Building a superpotential for a Cornell potential with a softened coupling for bottom–charm mesons, one function at a time

In the continuum in three dimensions, H = −0.4∇² + V(r), in GeV and GeV⁻¹, for a reduced mass of 1.25, with V(r) = −0.6(1 − e^(−r))/r + 0.16r. Bound the lowest level E with ℓ = 0 and with ℓ = 1 by factorizing H. Errors are relative to the kinetic energy.

Bounds are rounded outwards (lower ones down, upper ones up). Errors come from the printed numbers, unless stated otherwise.

For ℓ = 0 and any φ(r), let A = d/dr − 1/r + φ. On reduced radial functions H = 0.4A†A + L, where L = V + 0.4(φ′ + 2φ/r − φ²), so E ≥ inf L (Barta), as A†A ≥ 0. If the solution of Au = 0 has a finite norm and energy, it gives the upper bound ⟨L⟩. Maximizing inf L is a convex problem. Of 32 candidate terms, each step adds the one that does best and can be rounded and proved in interval arithmetic, with near ties going to the shorter formula. A few of the others, picked by rank, are compared with it, using unrounded and uncertified optima. The tables give each step's bounds, L at a few radii, and the time to round and prove the lower bound. Errors are measured from the middle of the node count's interval.

1. Alone, √r leaves an error of 12%. Using √(0.5 + r) instead would make it 1.8 times as large, and using r e^(−0.2r) instead would make it 1.9 times as large. With φ = 0.58√r, L = −0.6/r + 0.58/√r + 0.02544r + 0.6e^(−r)/r ≥ 0.199, tightest at r ≈ 1.7. Here u = r exp(−29r^(3/2)/75).
2. Adding r/(0.25 + r²) removes 84% of the error. That gain would be 91% as large with r e^(−2r), under 1% with a constant and under 1% with 1/r. With φ = 0.61√r − 0.131r/(0.25 + r²), L = −0.6/r + 0.61/√r + 0.01116r − 0.1572/(0.25 + r²) + 0.063928r^(3/2)/(0.25 + r²) + 0.6e^(−r)/r + 0.0979356r²/(0.25 + r²)² ≥ 0.2215, tightest at r ≈ 2.0. Here u = r (0.25 + r²)^(0.0655) exp(−61r^(3/2)/150).
3. Adding r/√(25 + r²) removes 64% of the error. That gain would be 98% as large with r e^(−r), 1.4% with 1/(5 + r) and under 1% with 1/r. With φ = 0.53√r − 0.0987r/(0.25 + r²) + 0.258r/√(25 + r²), φ′ = 0.265/√r + 0.3948(1 + 2r)(2r − 1)/(1 + 4r²)² + 6.45/(25 + r²)^(3/2) and L ≥ 0.2242, tightest at r ≈ 0.51, 1.6 and 3.9.
4. Adding r/√(1 + r²) removes 39% of the error. That gain would be 69% as large with r e^(−0.25r²). With φ = 0.2√r − 0.031r/(0.25 + r²) + 0.976r/√(25 + r²) + 0.1853r/√(1 + r²), φ′ = 0.1/√r + 0.124(1 + 2r)(2r − 1)/(1 + 4r²)² + 24.4/(25 + r²)^(3/2) + 0.1853/(1 + r²)^(3/2) and L ≥ 0.22481, tightest at r ≈ 0.43, 1.4 and 3.0.
5. Adding r e^(−0.25r²) removes 36% of the error. That gain would be 58% as large with r e^(−2r). With φ = 0.06√r + 0.005r/(0.25 + r²) + 1.348r/√(25 + r²) + 0.218r/√(1 + r²) + 0.017r e^(−0.25r²), φ′ = 0.03/√r − 0.02(1 + 2r)(2r − 1)/(1 + 4r²)² + 33.7/(25 + r²)^(3/2) + 0.218/(1 + r²)^(3/2) + 0.0085(2 − r²)e^(−0.25r²) and L ≥ 0.22515, tightest at r ≈ 0.40, 1.1 and 2.6.

A validated node count gives 0.22574435 < E < 0.22574436, with a kinetic energy near 0.228.
step | lower | error | upper | error | L(0.3) | L(0.97) | L(1.7) | L(2.7) | L(4) | time
1 | 0.199 | 12% | 0.2272 | 0.64% | 0.548 | 0.230 | 0.200 | 0.214 | 0.245 | 10 ms
2 | 0.2215 | 1.9% | 0.225774 | 0.013% | 0.2435 | 0.2304 | 0.2221 | 0.2234 | 0.2301 | 40 ms
3 | 0.2242 | 0.68% | 0.225762 | 0.0077% | 0.2530 | 0.2259 | 0.2243 | 0.2249 | 0.2243 | 80 ms
4 | 0.22481 | 0.41% | 0.2257515 | 0.0031% | 0.23030 | 0.22568 | 0.22514 | 0.22502 | 0.22939 | 0.1 s
5 | 0.22515 | 0.26% | 0.225757 | 0.0055% | 0.22580 | 0.22524 | 0.22542 | 0.22519 | 0.23232 | 0.2 s

Refitting without one term multiplies the final unrounded error by 2.4 (√r), 1.0 (r/(0.25 + r²)), 3.4 (r/√(25 + r²)), 1.9 (r/√(1 + r²)) and 1.6 (r e^(−0.25r²)). At step 5 the dual optimum (uncertified), the lowest-energy distribution that these terms can't rule out, puts probabilities 0.051, 0.423 and 0.526 at r ≈ 0.424, 1.10 and 2.54. Its ⟨r⟩ ≈ 1.82 and ⟨V⟩ ≈ −0.00164 compare with the true 1.82 and −0.00233.

For ℓ = 1, L = V + 0.4(φ′ + 4φ/r − φ²).

1. Alone, √r leaves an error of 6.2%. Using r e^(−0.2r) instead would make it 1.5 times as large, and using √(0.5 + r) instead would make it 1.6 times as large. With φ = 0.53√r, L = −0.6/r + 0.954/√r + 0.04764r + 0.6e^(−r)/r ≥ 0.501, tightest at r ≈ 2.6. Here u = r² exp(−53r^(3/2)/150).
2. Adding r e^(−0.1r) removes 91% of the error. That gain would be 98% as large with r/√(25 + r²). With φ = 0.23√r + 0.2307r e^(−0.1r), L = −0.6/r + 0.414/√r + 0.13884r + 0.4614e^(−0.1r) − 0.009228r e^(−0.1r) − 0.0424488r^(3/2) e^(−0.1r) − 0.021288996r²e^(−0.2r) + 0.6e^(−r)/r ≥ 0.5179, tightest at r ≈ 1.7 and 3.4. Here u = r² exp(−23r^(3/2)/150 + 23.07e^(−0.1r) + 2.307r e^(−0.1r)).
3. Adding r/√(25 + r²) removes 68% of the error. That gain would be 52% as large with r e^(−0.25r²). With φ = 0.035√r + 1.133r e^(−0.1r) − 3.2413r/√(25 + r²), φ′ = 0.0175/√r + 0.1133(10 − r)e^(−0.1r) − 81.0325/(25 + r²)^(3/2) and L ≥ 0.51906, tightest at r ≈ 2.0 and 4.0.

A validated node count gives 0.5195987 < E < 0.5195988, with a kinetic energy near 0.300.
step | lower | error | upper | error | L(0.8) | L(1.7) | L(2.7) | L(3.7) | L(6) | time
1 | 0.501 | 6.2% | 0.52042 | 0.27% | 0.692 | 0.524 | 0.502 | 0.514 | 0.576 | 10 ms
2 | 0.5179 | 0.57% | 0.519634 | 0.012% | 0.5404 | 0.5179 | 0.5185 | 0.5182 | 0.5519 | 40 ms
3 | 0.51906 | 0.18% | not found | – | 0.51923 | 0.51916 | 0.51934 | 0.51914 | 0.5444 | 0.1 s

At step 3 the dual optimum (uncertified), the lowest-energy distribution that these terms can't rule out, puts probabilities 0.0179, 0.5828 and 0.3993 at r ≈ 0.7108, 1.984 and 3.952. Its ⟨r⟩ ≈ 2.75 and ⟨V⟩ ≈ 0.220 compare with the true 2.74 and 0.220.

These factorizations alone put the excitation energy between 0.2933 and 0.2945.